# Second-order perturbation theory made rigorous with dressed annihilators: one C–N σ bond and one N–O σ bond of formaldonitrone with its H4–C–N–O dihedral at 70°

Formaldonitrone (CH₃NO, SMILES C=[NH+][O-]), turned about its C–N bond so that the dihedral H4–C–N–O is 70° (from 0°). Bond lengths in Å: C–N 1.29; N–O 1.24. We keep 4 electrons in 4 localized RHF/6-31G* orbitals, and freeze the other 20. Filled in the mean field: 1 = σ(N–O), 2 = σ(C–N). Empty: 3 = σ*(N–O), 4 = σ*(C–N).

H = Σ h_pq E_pq + ½ Σ (pq|rs) (E_pq E_rs − δ_qr E_ps), where E_pq = a†_p↑ a_q↑ + a†_p↓ a_q↓. It is defined by these rounded integrals, in units of 10 millihartree, with h_pq = h_qp and (pq|rs) = (qp|rs) = (rs|pq). Any others are zero.
h11 = −295, h22 = −289, h33 = −164, h44 = −140, h12 = −17, h13 = −22, h14 = 2, h23 = −4, h24 = 29, h34 = 5
(11|11) = 87, (11|22) = 49, (11|33) = 78, (11|44) = 46, (22|22) = 85, (22|33) = 48, (22|44) = 73, (33|33) = 77, (33|44) = 45, (44|44) = 69
(12|12) = 2, (13|13) = 20, (14|14) = 2, (23|23) = 2, (24|24) = 16, (34|34) = 2
(11|12) = 2, (11|13) = −1, (11|14) = 1, (11|23) = 4, (11|24) = −12, (11|34) = 1, (22|12) = 1, (22|13) = 12, (22|14) = −2, (22|23) = −2, (22|24) = −7, (33|12) = 1, (33|13) = −4, (33|14) = 1, (33|23) = 3, (33|24) = −12, (33|34) = 1, (44|13) = 11, (44|14) = −2, (44|23) = −2, (44|24) = −3
(12|13) = 2, (12|14) = −1, (12|23) = 2, (12|24) = −1, (12|34) = −1, (13|23) = −1, (13|24) = −5, (13|34) = 1, (14|23) = −1, (14|24) = −1, (14|34) = 2, (23|34) = −2, (24|34) = −1

Proved bounds are rounded outwards, and the gaps between them come from the printed numbers. Means, estimates and other approximate numbers below are rounded one at a time, so a list of them can miss its exact total in the last digit, and one that shows as zero may just be small.

The aim is to bound the lowest energy E of 4 electrons from below. The plan, which follows Hastings, is to square operators that annihilate the ground state to first order in the repulsion. Write E12 for E_pq with p = 1 and q = 2, n1 = E11, T12 = E12 + E21, a1 = a_1↑ and |A|² = A†A.

## Normal order about the mean field

The mean-field determinant Φ = |2200⟩ has the energy −804, which is worked out below. Let i and j run over its filled orbitals and a and b over its empty ones, and count holes and excited electrons by x1 = 2 − n1, x2 = 2 − n2, x3 = n3 and x4 = n4. Then
H = −804 + F + V + V† + W,
where V = ½ Σ (ia|jb) E_ai E_bj excites two electrons:
V = 10 E31² − E31E32 − 5 E31E42 + E41² − E41E32 − E41E42 + E32² + 8 E42²
W is the rest of the repulsion, written with operators X_pq (p ≤ q) that give zero on Φ: the de-excitations E_ia, the T_ij and T_ab, and δn_p, which is n_p less its value in Φ. It is Σ (pq|rs) X_pq† X_rs, with a factor ½ on each term in which neither X is a de-excitation. That leaves a one-electron operator F. It is the Fock operator, measured from Φ,
112 x1 + 108 x2 + 66 x3 + 80 x4 − 14 T12 − T13 − T24 + 7 T34
less the self-repulsion that W gives to a single hole or excited electron, which is ½ Σ_k (ik|kj) or ½ Σ_c (ac|cb), summed over the orbitals on its own side:
F = 67.5 x1 + 64.5 x2 + 26.5 x3 + 44.5 x4 − 12.5 T12 − T13 − T24 + 6.5 T34

## A trial state

H is small enough to diagonalize numerically, so we use the ground state and its energy to choose a short trial state, allowing up to seven configurations and 26 determinants in all. For an upper bound, mix these configurations, where |↑↓20⟩ means a†_1↑ a†_2↓ a†_3↑ a†_3↓ acting on the vacuum, and so on:
φ1 = |2200⟩
φ2 = |0220⟩
φ3 = |2002⟩
φ4 = |↑↑↓↓⟩ + |↑↓↑↓⟩ − 2|↑↓↓↑⟩ − 2|↓↑↑↓⟩ + |↓↑↓↑⟩ + |↓↓↑↑⟩
φ5 = |↑↓20⟩ − |↓↑20⟩
φ6 = |2↑0↓⟩ − |2↓0↑⟩
φ7 = |↑↓02⟩ − |↓↑02⟩
The determinant |2200⟩ has the energy −2·295 − 2·289 + 87 + 85 + 4·49 − 2·2 = −804. By the Slater–Condon rules, the lower triangle of ⟨φi|H + 804|φj⟩ is
φ1: 0
φ2: 20, 248
φ3: 16, 0, 270
φ4: 30, 24, 24, 3252
φ5: 2, −26, 0, 42, 500
φ6: −2, 0, 6, 12, −2, 294
φ7: 2, 0, −28, 36, 4, −2, 560
Take ψ = 500 φ1 − 40 φ2 − 29 φ3 − 4 φ4 − 4 φ5 + 4 φ6 − 3 φ7. Then ⟨ψ|H + 804|ψ⟩ = −711658 and ⟨ψ|ψ⟩ = 252715, so E ≤ −804 − 711658/252715 ≤ −806.81.

For comparison, second-order perturbation theory lowers the energy by Σ (ia|jb)(2 (ia|jb) − (ib|ja))/(ε_a + ε_b − ε_i − ε_j). With the diagonal of the Fock matrix as ε, and one term for each set of orbitals, that is 400/356 + 2/352 + 84/366 + 4/384 + 2/380 + 4/348 + 256/376 ≈ 2.07. It is an estimate, and not a bound in either direction.

## Dropping the rest of the repulsion

W gives zero on Φ, so dropping it costs nothing at first order. But it has to be nonnegative, and the factor ½, or the rounding of the integrals, can spoil that. Here T12² has the coefficient 1, |E23|² has 2 and each of their cross terms 2, whose square is more than the product. Add a little of some |X|², and pay for that out of F, using |E_ia|² ≤ x_i + x_a, δn_p² ≤ 2 x_p, and T_pq² ≤ 2 x_p + 2 x_q for two filled or two empty orbitals. Where W has some to spare, it can give to F instead, because an integer q has q² ≥ ±q. We tune these amounts numerically for the best bound, together with the weights of the squares in the next section.

Since the δn add up to zero, δn4 can be eliminated, and an exact Cholesky factorization of the coefficients then shows that
W + 0.1 δn3² + 2.8 δn4² + T12² + 1.6|E14|² + 3|E23|² + 1.2 T34² − 1.8 δn1² − 4.7 δn2² ≥ 0.
The terms after W are at most 1.8 x1 + 0.3 x2 + 5.6 x3 + 9.6 x4, which comes out of F.

## Dressing the annihilators

To first order the ground state is (1 − ½ Σ t_iajb E_ai E_bj) Φ, for some amplitudes t. To that order it is annihilated by a_a + θ_a and by a_i† + θ_i, where
θ_a = Σ t_iajb a_i E_bj (summed over i, j, b) and θ_i = −Σ t_iajb a_a† E_bj (summed over a, j, b).
Square each of these with a weight w_p, and add its partner w_p |θ_p†|², and the same for spin down. The squares contain w_p x_p, which comes out of F. Their cross terms add up to exactly V + V† if
t_iajb = (ia|jb)/(w_i + w_a + w_j + w_b).
What remains is the anticommutator w_p (θ†θ + θθ†), in which the partner has cancelled the terms with six fermion operators. To bound it, expand θ = Σ c_m m, where each m is a different product of three operators that create holes or excited electrons. Each m†m + mm† is at most 1. If m and m′ have no factor in common, m† anticommutes with m′. If they share one or two factors, their cross terms are at most ½ |c c′| or |c c′| times the number of holes and excited electrons in the spin orbitals that they don't share.

The constants add up to the second-order formula with w_a in place of ε_a and −w_i in place of ε_i, so the weights should be as large as F allows. Its coefficients of x, after paying for W, are (65.7, 64.2, 20.9, 34.9). There are as many holes as excited electrons, so a chemical potential can move any amount from one side to the other. Only the sums w_i + w_a matter, and the tightest limit is about w2 + w3 ≤ 85.1. It can be worth exceeding a limit, but then the leftover one-electron operator goes negative, and that is paid for below. To avoid that, some must also be kept back for the cross terms, and a term b T_pq between two filled or two empty orbitals needs the amounts kept back from them to have a product of about b² or more. We alternate between tuning and adjusting what is kept back for the cross terms, and stop after three adjustments. Tuning the weights numerically, together with the changes to W, gives
w1 = 35, w2 = 28, w3 = 28, w4 = 39
The second-order formula then gives 400/126 + 2/119 + 84/130 + 4/148 + 2/141 + 4/112 + 256/134 ≈ 5.82.
With Σ for the sum over the two spins, and rounding up,
θ1 = −(20/126) a3†E31 + (1/119) a3†E32 + (5/130) a3†E42 − (2/148) a4†E41 + (1/130) a4†E32 + (1/141) a4†E42
35 Σ (θ1†θ1 + θ1θ1†) ≤ 1.96 + 0.29 x1 + 0.35 x2 + 0.37 x3 + 0.4 x4
θ2 = (1/119) a3†E31 + (1/130) a3†E41 − (2/112) a3†E32 + (5/130) a4†E31 + (1/141) a4†E41 − (16/134) a4†E42
28 Σ (θ2†θ2 + θ2θ2†) ≤ 0.97 + 0.23 x1 + 0.18 x2 + 0.28 x3 + 0.26 x4
θ3 = (20/126) a1E31 − (1/119) a1E32 − (5/130) a1E42 − (1/119) a2E31 − (1/130) a2E41 + (2/112) a2E32
28 Σ (θ3†θ3 + θ3θ3†) ≤ 1.58 + 0.38 x1 + 0.41 x2 + 0.21 x3 + 0.25 x4
θ4 = (2/148) a1E41 − (1/130) a1E32 − (1/141) a1E42 − (5/130) a2E31 − (1/141) a2E41 + (16/134) a2E42
39 Σ (θ4†θ4 + θ4θ4†) ≤ 1.33 + 0.41 x1 + 0.37 x2 + 0.28 x3 + 0.23 x4

Subtracting all this leaves the one-electron operator
29.39 x1 + 34.89 x2 − 8.24 x3 − 5.24 x4 − 12.5 T12 − T13 − T24 + 6.5 T34
It is zero in Φ. Filling the lowest eigenvectors of its matrix, with their eigenvalues bounded in exact arithmetic, shows that it is never below −0.38. Hence
E ≥ −804 − 1.96 − 0.97 − 1.58 − 1.33 − 0.38 = −810.22

The lower bound is at most 3.41 below the upper bound. Evaluating each nonnegative part in ψ shows where that slack lies.

| part | slack |
| --- | --- |
| the squares of the dressed operators | 1.63 |
| their partners | 0.03 |
| the bounds on the anticommutators | 0.07 |
| the dropped W, and the bounds on the terms added to it | 0.84 |
| the leftover one-electron operator | 0.83 |
| rounding of the total and of the rows above | 0.01 |

We also tried keeping parts of |E13|² and |E24|² back from W and dressing them too, but that raised the bound by only about 0.06, so we stay with the simpler proof. For such a try we roughly estimate each de-excitation's gain, and take up to four, in the order of their orbitals, from those whose estimates are over 8% of the largest.

## Result

So −810.22 ≤ E ≤ −806.81 is proved for this Hamiltonian. The window is 3.41 wide (about 34 millihartree), against the 2.81 by which the upper bound lies below the mean-field determinant. Diagonalizing in floating point gives E ≈ −806.87, which isn't part of the proof.

# The same method for one C–N σ bond and one N–O σ bond of formaldonitrone with its H4–C–N–O dihedral at 88°

Formaldonitrone (CH₃NO, SMILES C=[NH+][O-]), turned about its C–N bond so that the dihedral H4–C–N–O is 88° (from 0°). Bond lengths in Å: C–N 1.29; N–O 1.24. We keep 4 electrons in 4 localized RHF/6-31G* orbitals, and freeze the other 20. Filled in the mean field: 1 = σ(N–O), 2 = σ(C–N). Empty: 3 = σ*(N–O), 4 = σ*(C–N).

H = Σ h_pq E_pq + ½ Σ (pq|rs) (E_pq E_rs − δ_qr E_ps), where E_pq = a†_p↑ a_q↑ + a†_p↓ a_q↓. It is defined by these rounded integrals, in units of 10 millihartree, with h_pq = h_qp and (pq|rs) = (qp|rs) = (rs|pq). Any others are zero.
h11 = −302, h22 = −288, h33 = −172, h44 = −137, h12 = −17, h13 = −19, h14 = 1, h23 = −4, h24 = 29, h34 = 4
(11|11) = 89, (11|22) = 48, (11|33) = 78, (11|44) = 45, (22|22) = 85, (22|33) = 49, (22|44) = 72, (33|33) = 76, (33|44) = 45, (44|44) = 69
(12|12) = 1, (13|13) = 19, (14|14) = 1, (23|23) = 3, (24|24) = 16, (34|34) = 2
(11|12) = 1, (11|13) = −3, (11|14) = 1, (11|23) = 4, (11|24) = −11, (11|34) = 1, (22|12) = 1, (22|13) = 12, (22|14) = −2, (22|23) = −2, (22|24) = −7, (33|12) = 1, (33|13) = −3, (33|14) = 1, (33|23) = 3, (33|24) = −12, (33|34) = 1, (44|13) = 10, (44|14) = −2, (44|23) = −2, (44|24) = −2
(12|13) = 2, (12|14) = −1, (12|23) = 2, (12|24) = −1, (12|34) = −1, (13|23) = −1, (13|24) = −5, (13|34) = 1, (14|23) = −1, (14|24) = −1, (14|34) = 2, (23|34) = −2, (24|34) = −1

The aim is to bound the lowest energy E of 4 electrons from below.

## Normal order about the mean field

The mean-field determinant Φ = |2200⟩ has the energy −816, which is worked out below. Let i and j run over its filled orbitals and a and b over its empty ones, and count holes and excited electrons by x1 = 2 − n1, x2 = 2 − n2, x3 = n3 and x4 = n4. Then
H = −816 + F + V + V† + W,
where V = ½ Σ (ia|jb) E_ai E_bj excites two electrons:
V = 9.5 E31² − E31E32 − 5 E31E42 + 0.5 E41² − E41E32 − E41E42 + 1.5 E32² + 8 E42²
W is the rest of the repulsion, written with operators X_pq (p ≤ q) that give zero on Φ: the de-excitations E_ia, the T_ij and T_ab, and δn_p, which is n_p less its value in Φ. That leaves a one-electron operator F. It is the Fock operator, measured from Φ,
118 x1 + 108 x2 + 60 x3 + 80 x4 − 15 T12 − T14 + T24 + 6 T34
less the self-repulsion that W gives to a single hole or excited electron, which is ½ Σ_k (ik|kj) or ½ Σ_c (ac|cb), summed over the orbitals on its own side:
F = 73 x1 + 65 x2 + 21 x3 + 44.5 x4 − 14 T12 − T14 + T24 + 5.5 T34

## A trial state

H is small enough to diagonalize numerically, so we use the ground state and its energy to choose a short trial state, allowing up to seven configurations and 26 determinants in all. For an upper bound, mix these configurations, where |↑↓20⟩ means a†_1↑ a†_2↓ a†_3↑ a†_3↓ acting on the vacuum, and so on:
φ1 = |2200⟩
φ2 = |0220⟩
φ3 = |2002⟩
φ4 = |↑↑↓↓⟩ + |↑↓↑↓⟩ − 2|↑↓↓↑⟩ − 2|↓↑↑↓⟩ + |↓↑↓↑⟩ + |↓↓↑↑⟩
φ5 = |↑↓20⟩ − |↓↑20⟩
φ6 = |2020⟩
φ7 = |↑↓02⟩ − |↓↑02⟩
The determinant |2200⟩ has the energy −2·302 − 2·288 + 89 + 85 + 4·48 − 2·1 = −816. By the Slater–Condon rules, the lower triangle of ⟨φi|H + 816|φj⟩ is
φ1: 0
φ2: 19, 247
φ3: 16, 0, 274
φ4: 30, 24, 24, 3228
φ5: 2, −26, 0, 36, 478
φ6: 3, 1, 2, −6, −26, 307
φ7: 2, 0, −30, 30, 4, 0, 574
Take ψ = 500 φ1 − 38 φ2 − 29 φ3 − 4 φ4 − 4 φ5 − 5 φ6 − 3 φ7. Then ⟨ψ|H + 816|ψ⟩ = −674373 and ⟨ψ|ψ⟩ = 252552, so E ≤ −816 − 674373/252552 ≤ −818.67.

For comparison, second-order perturbation theory lowers the energy by Σ (ia|jb)(2 (ia|jb) − (ib|ja))/(ε_a + ε_b − ε_i − ε_j). With the diagonal of the Fock matrix as ε, and one term for each set of orbitals, that is 361/356 + 2/346 + 84/366 + 1/396 + 2/386 + 9/336 + 256/376 ≈ 1.96.

## Dropping the rest of the repulsion

W gives zero on Φ, so dropping it costs nothing at first order. But it has to be nonnegative, and the factor ½, or the rounding of the integrals, can spoil that. Here |E14|² has the coefficient 1, T34² has 1 and each of their cross terms 2, whose square is more than the product. Add a little of some |X|², and pay for that out of F, using |E_ia|² ≤ x_i + x_a, δn_p² ≤ 2 x_p, and T_pq² ≤ 2 x_p + 2 x_q for two filled or two empty orbitals. Where W has some to spare, it can give to F instead, because an integer q has q² ≥ ±q.

Since the δn add up to zero, δn4 can be eliminated, and an exact Cholesky factorization of the coefficients then shows that
W + 1.3 δn4² + 1.5 T12² + 2.5|E14|² + 1.9|E23|² + 1.3 T34² − 2.7 δn1² − 4 δn2² ≥ 0.
The terms after W are at most 2.8 x1 + 0.9 x2 + 4.5 x3 + 7.7 x4, which comes out of F.

## Dressing the annihilators

The constants add up to the second-order formula with w_a in place of ε_a and −w_i in place of ε_i, so the weights should be as large as F allows. Its coefficients of x, after paying for W, are (70.2, 64.1, 16.5, 36.8). Only the sums w_i + w_a matter, and the tightest limit is about w2 + w3 ≤ 80.6. It can be worth exceeding a limit, but then the leftover one-electron operator goes negative, and that is paid for below. Tuning the weights numerically, together with the changes to W, gives
w1 = 38, w2 = 28, w3 = 28, w4 = 37
The second-order formula then gives 361/132 + 2/122 + 84/131 + 1/150 + 2/140 + 9/112 + 256/130 ≈ 5.46.
With Σ for the sum over the two spins, and rounding up,
θ1 = −(19/132) a3†E31 + (1/122) a3†E32 + (5/131) a3†E42 − (1/150) a4†E41 + (1/131) a4†E32 + (1/140) a4†E42
38 Σ (θ1†θ1 + θ1θ1†) ≤ 1.78 + 0.27 x1 + 0.34 x2 + 0.32 x3 + 0.35 x4
θ2 = (1/122) a3†E31 + (1/131) a3†E41 − (3/112) a3†E32 + (5/131) a4†E31 + (1/140) a4†E41 − (16/130) a4†E42
28 Σ (θ2†θ2 + θ2θ2†) ≤ 1.04 + 0.25 x1 + 0.2 x2 + 0.33 x3 + 0.3 x4
θ3 = (19/132) a1E31 − (1/122) a1E32 − (5/131) a1E42 − (1/122) a2E31 − (1/131) a2E41 + (3/112) a2E32
28 Σ (θ3†θ3 + θ3θ3†) ≤ 1.35 + 0.4 x1 + 0.42 x2 + 0.2 x3 + 0.24 x4
θ4 = (1/150) a1E41 − (1/131) a1E32 − (1/140) a1E42 − (5/131) a2E31 − (1/140) a2E41 + (16/130) a2E42
37 Σ (θ4†θ4 + θ4θ4†) ≤ 1.32 + 0.35 x1 + 0.32 x2 + 0.26 x3 + 0.21 x4

Subtracting all this leaves the one-electron operator
30.93 x1 + 34.82 x2 − 12.61 x3 − 1.3 x4 − 14 T12 − T14 + T24 + 5.5 T34
It is zero in Φ. Filling the lowest eigenvectors of its matrix, with their eigenvalues bounded in exact arithmetic, shows that it is never below −0.32. Hence
E ≥ −816 − 1.78 − 1.04 − 1.35 − 1.32 − 0.32 = −821.81

The lower bound is at most 3.14 below the upper bound.

| part | slack |
| --- | --- |
| the squares of the dressed operators | 1.47 |
| their partners | 0.03 |
| the bounds on the anticommutators | 0.08 |
| the dropped W, and the bounds on the terms added to it | 0.81 |
| the leftover one-electron operator | 0.76 |
| rounding of the total and of the rows above | −0.01 |

We also tried keeping parts of |E13|² and |E24|² back from W and dressing them too, but that raised the bound by only about 0.06, so we stay with the simpler proof.

## Result

So −821.81 ≤ E ≤ −818.67 is proved for this Hamiltonian. The window is 3.14 wide (about 31 millihartree), against the 2.67 by which the upper bound lies below the mean-field determinant. Diagonalizing in floating point gives E ≈ −818.72, which isn't part of the proof.

# The same method for one C–C σ and one π bond and one lone pair of the molecule C#CO[SiH]=O

The molecule C₂H₂O₂Si (SMILES C#CO[SiH]=O, with its heavy atoms numbered from the left). Bond lengths in Å: C1–C2 1.20. We keep 6 electrons in 5 localized RHF/6-31G* orbitals, and freeze the other 38. Filled in the mean field: 1 = σ(C1–C2), 2 = sp(O3), 3 = π(C1–C2). Empty: 4 = π*(C1–C2), 5 = σ*(C1–C2).

H = Σ h_pq E_pq + ½ Σ (pq|rs) (E_pq E_rs − δ_qr E_ps), where E_pq = a†_p↑ a_q↑ + a†_p↓ a_q↓. It is defined by these rounded integrals, in units of 5 millihartree, with h_pq = h_qp and (pq|rs) = (qp|rs) = (rs|pq). Any others are zero.
h11 = −667, h22 = −517, h33 = −492, h44 = −426, h55 = −328, h12 = 2, h13 = −2, h14 = 1, h15 = 16, h23 = −17, h24 = 3, h25 = 2, h34 = 32, h45 = −1
(11|11) = 152, (11|22) = 53, (11|33) = 111, (11|44) = 107, (11|55) = 145, (22|22) = 162, (22|33) = 52, (22|44) = 61, (22|55) = 55, (33|33) = 99, (33|44) = 98, (33|55) = 111, (44|44) = 103, (44|55) = 112, (55|55) = 150
(13|13) = 17, (14|14) = 6, (15|15) = 27, (23|23) = 1, (24|24) = 5, (34|34) = 27, (35|35) = 7, (45|45) = 10
(11|12) = 1, (11|15) = −2, (11|23) = −1, (11|24) = −7, (11|25) = 1, (11|34) = −3, (22|12) = −1, (22|13) = 1, (22|14) = −1, (22|15) = −7, (22|23) = 2, (22|24) = 20, (22|25) = −3, (22|34) = −14, (33|24) = −7, (33|34) = −1, (44|15) = −2, (44|24) = −6, (44|34) = −3, (55|15) = −1, (55|23) = −1, (55|24) = −8, (55|34) = −1
(12|13) = −1, (12|14) = −1, (12|34) = 1, (12|35) = −1, (13|14) = −1, (13|24) = 1, (13|25) = −1, (13|45) = 12, (14|35) = 6, (14|45) = −1, (15|23) = −3, (15|24) = −1, (15|25) = 1, (15|34) = 20, (23|34) = −4, (24|25) = −1, (24|34) = −1, (25|34) = 1, (25|45) = −1

The aim is to bound the lowest energy E of 6 electrons from below.

## Normal order about the mean field

The mean-field determinant Φ = |22200⟩ has the energy −2111, which is worked out below. Let i and j run over its filled orbitals and a and b over its empty ones, and count holes and excited electrons by x1 = 2 − n1, x2 = 2 − n2, x3 = 2 − n3, x4 = n4 and x5 = n5. Then
H = −2111 + F + V + V† + W,
where V = ½ Σ (ia|jb) E_ai E_bj excites two electrons:
V = 3 E41² + 6 E41E53 + 13.5 E51² − E51E42 + E51E52 + 20 E51E43 + 2.5 E42² − E42E52 − E42E43 + E52E43 + 13.5 E43² + 3.5 E53²
W is the rest of the repulsion, written with operators X_pq (p ≤ q) that give zero on Φ: the de-excitations E_ia, the T_ij and T_ab, and δn_p, which is n_p less its value in Φ. That leaves a one-electron operator F. It is the Fock operator, measured from Φ,
204 x1 + 146 x2 + 85 x3 + 68 x4 + 260 x5 + 2 T12 − T14 − 16 T23 + T25 − 2 T34
less the self-repulsion that W gives to a single hole or excited electron, which is ½ Σ_k (ik|kj) or ½ Σ_c (ac|cb), summed over the orbitals on its own side:
F = 119.5 x1 + 64.5 x2 + 26.5 x3 + 11.5 x4 + 180 x5 + 2 T12 − T14 − 15.5 T23 + T25 − 2 T34

## A trial state

H is small enough to diagonalize numerically, so we use the ground state and its energy to choose a short trial state, allowing up to seven configurations and 26 determinants in all. For an upper bound, mix these configurations, where |2↑↓20⟩ means a†_1↑ a†_1↓ a†_2↑ a†_3↓ a†_4↑ a†_4↓ acting on the vacuum, and so on:
φ1 = |22200⟩
φ2 = |22020⟩
φ3 = |↑2↑↓↓⟩ − 2|↑2↓↑↓⟩ + |↑2↓↓↑⟩ + |↓2↑↑↓⟩ − 2|↓2↑↓↑⟩ + |↓2↓↑↑⟩
φ4 = |02202⟩
φ5 = |2↑↓20⟩ − |2↓↑20⟩
φ6 = |22002⟩
φ7 = |02022⟩
The determinant |22200⟩ has the energy −2·667 − 2·517 − 2·492 + 152 + 162 + 99 + 4·53 + 4·111 + 4·52 − 2·17 − 2·1 = −2111. By the Slater–Condon rules, the lower triangle of ⟨φi|H + 2111|φj⟩ is
φ1: 0
φ2: 27, 170
φ3: 120, 48, 5682
φ4: 27, 0, 48, 704
φ5: 2, −30, 6, 0, 474
φ6: 7, 10, −72, 17, 0, 509
φ7: 0, 27, 120, 27, 0, 6, 866
Take ψ = 100 φ1 − 15 φ2 − 2 φ3 − 4 φ4 − φ5 − φ6 + φ7. Then ⟨ψ|H + 2111|ψ⟩ = −76907 and ⟨ψ|ψ⟩ = 10293, so E ≤ −2111 − 76907/10293 ≤ −2118.47.

For comparison, second-order perturbation theory lowers the energy by Σ (ia|jb)(2 (ia|jb) − (ib|ja))/(ε_a + ε_b − ε_i − ε_j). With the diagonal of the Fock matrix as ε, and one term for each set of orbitals, that is 36/544 + 4/678 + 1264/617 + 729/928 + 2/870 + 25/428 + 2/620 + 2/367 + 4/559 + 729/306 + 49/690 ≈ 5.44.

## Dropping the rest of the repulsion

W gives zero on Φ, so dropping it costs nothing at first order. But it has to be nonnegative, and the factor ½, or the rounding of the integrals, can spoil that. Here |E24|² has the coefficient 5, |E25|² has 0 and each of their cross terms −1, whose square is more than the product. Add a little of some |X|², and pay for that out of F, using |E_ia|² ≤ x_i + x_a, δn_p² ≤ 2 x_p, and T_pq² ≤ 2 x_p + 2 x_q for two filled or two empty orbitals. Where W has some to spare, it can give to F instead, because an integer q has q² ≥ ±q.

Since the δn add up to zero, δn5 can be eliminated, and an exact Cholesky factorization of the coefficients then shows that
W + 11 δn1² + 1.4 T12² + 0.4 T23² + 6.2|E24|² + 2.1|E25|² − 1.4 δn4² ≥ 0.
The terms after W are at most 24.8 x1 + 11.9 x2 + 0.8 x3 + 4.8 x4 + 2.1 x5, which comes out of F.

## Dressing the annihilators

The constants add up to the second-order formula with w_a in place of ε_a and −w_i in place of ε_i, so the weights should be as large as F allows. Its coefficients of x, after paying for W, are (94.7, 52.6, 25.7, 6.7, 177.9). Only the sums w_i + w_a matter, and the tightest limit is about w3 + w4 ≤ 32.4. It can be worth exceeding a limit, but then the leftover one-electron operator goes negative, and that is paid for below. Tuning the weights numerically, together with the changes to W, gives
w1 = 90, w2 = 4.8, w3 = 12, w4 = 4.8, w5 = 173
The second-order formula then gives 36/189.6 + 4/272.6 + 1264/279.8 + 729/526 + 2/440.8 + 25/19.2 + 2/187.4 + 2/26.4 + 4/194.6 + 729/33.6 + 49/370 ≈ 29.35.
With Σ for the sum over the two spins, and rounding up,
θ1 = −(6/189.6) a4†E41 − (6/279.8) a4†E53 − (27/526) a5†E51 + (1/272.6) a5†E42 − (1/440.8) a5†E52 − (20/279.8) a5†E43
90 Σ (θ1†θ1 + θ1θ1†) ≤ 2.12 + 0.58 x1 + 0.12 x2 + 1.04 x3 + 1.23 x4 + 0.97 x5
θ2 = (1/272.6) a4†E51 − (5/19.2) a4†E42 + (1/187.4) a4†E52 + (1/26.4) a4†E43 − (1/440.8) a5†E51 + (1/187.4) a5†E42 − (1/194.6) a5†E43
4.8 Σ (θ2†θ2 + θ2θ2†) ≤ 0.67 + 0.01 x1 + 0.06 x2 + 0.06 x3 + 0.03 x4 + 0.03 x5
θ3 = −(20/279.8) a4†E51 + (1/26.4) a4†E42 − (1/194.6) a4†E52 − (27/33.6) a4†E43 − (6/279.8) a5†E41 − (7/370) a5†E53
12 Σ (θ3†θ3 + θ3θ3†) ≤ 15.74 + 0.81 x1 + 0.47 x2 + 1.13 x3 + 1.01 x4 + 1.05 x5
θ4 = (6/189.6) a1E41 + (6/279.8) a1E53 − (1/272.6) a2E51 + (5/19.2) a2E42 − (1/187.4) a2E52 − (1/26.4) a2E43 + (20/279.8) a3E51 − (1/26.4) a3E42 + (1/194.6) a3E52 + (27/33.6) a3E43
4.8 Σ (θ4†θ4 + θ4θ4†) ≤ 6.97 + 0.51 x1 + 1.51 x2 + 1.86 x3 + 0.35 x4 + 0.37 x5
θ5 = (27/526) a1E51 − (1/272.6) a1E42 + (1/440.8) a1E52 + (20/279.8) a1E43 + (1/440.8) a2E51 − (1/187.4) a2E42 + (1/194.6) a2E43 + (6/279.8) a3E41 + (7/370) a3E53
173 Σ (θ5†θ5 + θ5θ5†) ≤ 3.87 + 1.77 x1 + 0.49 x2 + 2.19 x3 + 1.88 x4 + 0.96 x5

Subtracting all this leaves the one-electron operator
1.02 x1 + 45.15 x2 + 7.42 x3 − 2.6 x4 + 1.52 x5 + 2 T12 − T14 − 15.5 T23 + T25 − 2 T34
It is zero in Φ. Filling the lowest eigenvectors of its matrix, with their eigenvalues bounded in exact arithmetic, shows that it is never below −4.78. Hence
E ≥ −2111 − 2.12 − 0.67 − 15.74 − 6.97 − 3.87 − 4.78 = −2145.15

The lower bound is at most 26.68 below the upper bound.

| part | slack |
| --- | --- |
| the squares of the dressed operators | 16.64 |
| their partners | 0.54 |
| the bounds on the anticommutators | 0.78 |
| the dropped W, and the bounds on the terms added to it | 3.77 |
| the leftover one-electron operator | 4.95 |

## Dressing the de-excitations too

The squares would vanish on the ground state, to first order, if their amplitudes were right. But moving the pair from 3 to 4 has t ≈ 0.80, against 0.15 in ψ, because its denominator is too small. The dropped W contains (ia|ia) |E_ia|², which repels the state in which both electrons have moved from i to a. So keep a part k |E_ia|² back from W, and dress it as well. Between the occupations (2, 0) and (0, 2) of i and a, |E_ia|² + t (E_ai² + E_ia²) + 2t² is at least the square 2 (t, 1)ᵀ(t, 1), and elsewhere it is nonnegative. That adds 2k to the denominator D = 2 w_i + 2 w_a of this one amplitude. If all of K = (ia|ia) could be kept, the gain would be K²/D − K²/(D + 2K).

| i → a | K | D | estimated gain |
| --- | --- | --- | --- |
| 1 → 4 | 6 | 189.6 | 0.01 |
| 1 → 5 | 27 | 526 | 0.13 |
| 2 → 4 | 5 | 19.2 | 0.45 |
| 3 → 4 | 27 | 33.6 | 13.37 |
| 3 → 5 | 7 | 370 | 0.00 |

But the more is kept, the more it costs to keep the rest of W nonnegative. In this step we consider only the de-excitations whose estimated gains are over 8% of the largest, and at most the first four of those. Try it for 3 → 4. Tuning everything again gives k = 7.4 for 3 → 4.

Since the δn add up to zero, δn5 can be eliminated, and an exact Cholesky factorization of the coefficients then shows that
W − 7.4|E34|² + 17 δn1² + 0.1 δn3² + 1.3 T12² + 13|E15|² + 1.4 T23² + 6.8|E24|² + 2.3|E25|² − 1.9 δn4² ≥ 0.
Apart from those kept back, the terms after W are at most 49.6 x1 + 14.5 x2 + 3 x3 + 4.9 x4 + 15.3 x5, which comes out of F.

The weights from the same tuning are
w1 = 62, w2 = 5.1, w3 = 8.1, w4 = 5.1, w5 = 162
for which the second-order formula gives 36/134.2 + 4/234.2 + 1264/237.2 + 729/448 + 2/391.1 + 25/20.4 + 2/177.3 + 2/23.4 + 4/180.3 + 729/41.2 + 49/340.2 ≈ 26.43.
With the new denominators in the θ,
62 Σ (θ1†θ1 + θ1θ1†) ≤ 2.1 + 0.59 x1 + 0.12 x2 + 1.03 x3 + 1.24 x4 + 0.99 x5
5.1 Σ (θ2†θ2 + θ2θ2†) ≤ 0.64 + 0.01 x1 + 0.07 x2 + 0.07 x3 + 0.04 x4 + 0.04 x5
8.1 Σ (θ3†θ3 + θ3θ3†) ≤ 7.18 + 0.56 x1 + 0.3 x2 + 0.72 x3 + 0.67 x4 + 0.7 x5
5.1 Σ (θ4†θ4 + θ4θ4†) ≤ 5.17 + 0.6 x1 + 1.36 x2 + 1.74 x3 + 0.37 x4 + 0.41 x5
162 Σ (θ5†θ5 + θ5θ5†) ≤ 5 + 2.24 x1 + 0.59 x2 + 2.79 x3 + 2.4 x4 + 1.21 x5
7.4 (|E34|² + (27/41.2)(E43² + E34²)) ≥ −6.36

Subtracting all this leaves the one-electron operator
3.9 x1 + 42.46 x2 + 9.05 x3 − 3.22 x4 − 0.65 x5 + 2 T12 − T14 − 15.5 T23 + T25 − 2 T34
It is zero in Φ. Filling the lowest eigenvectors of its matrix, with their eigenvalues bounded in exact arithmetic, shows that it is never below −4.11. Hence
E ≥ −2111 − 2.1 − 0.64 − 7.18 − 5.17 − 5 − 6.36 − 4.11 = −2141.56

The lower bound is at most 23.09 below the upper bound.

| part | slack |
| --- | --- |
| the squares of the dressed operators | 9.96 |
| their partners | 0.31 |
| the bounds on the anticommutators | 0.77 |
| the dressed E34 | 3.90 |
| the dropped W, and the bounds on the terms added to it | 3.81 |
| the leftover one-electron operator | 4.34 |

## Result

So −2141.56 ≤ E ≤ −2118.47 is proved for this Hamiltonian. The window is 23.09 wide (about 115 millihartree), against the 7.47 by which the upper bound lies below the mean-field determinant. Diagonalizing in floating point gives E ≈ −2118.67, which isn't part of the proof.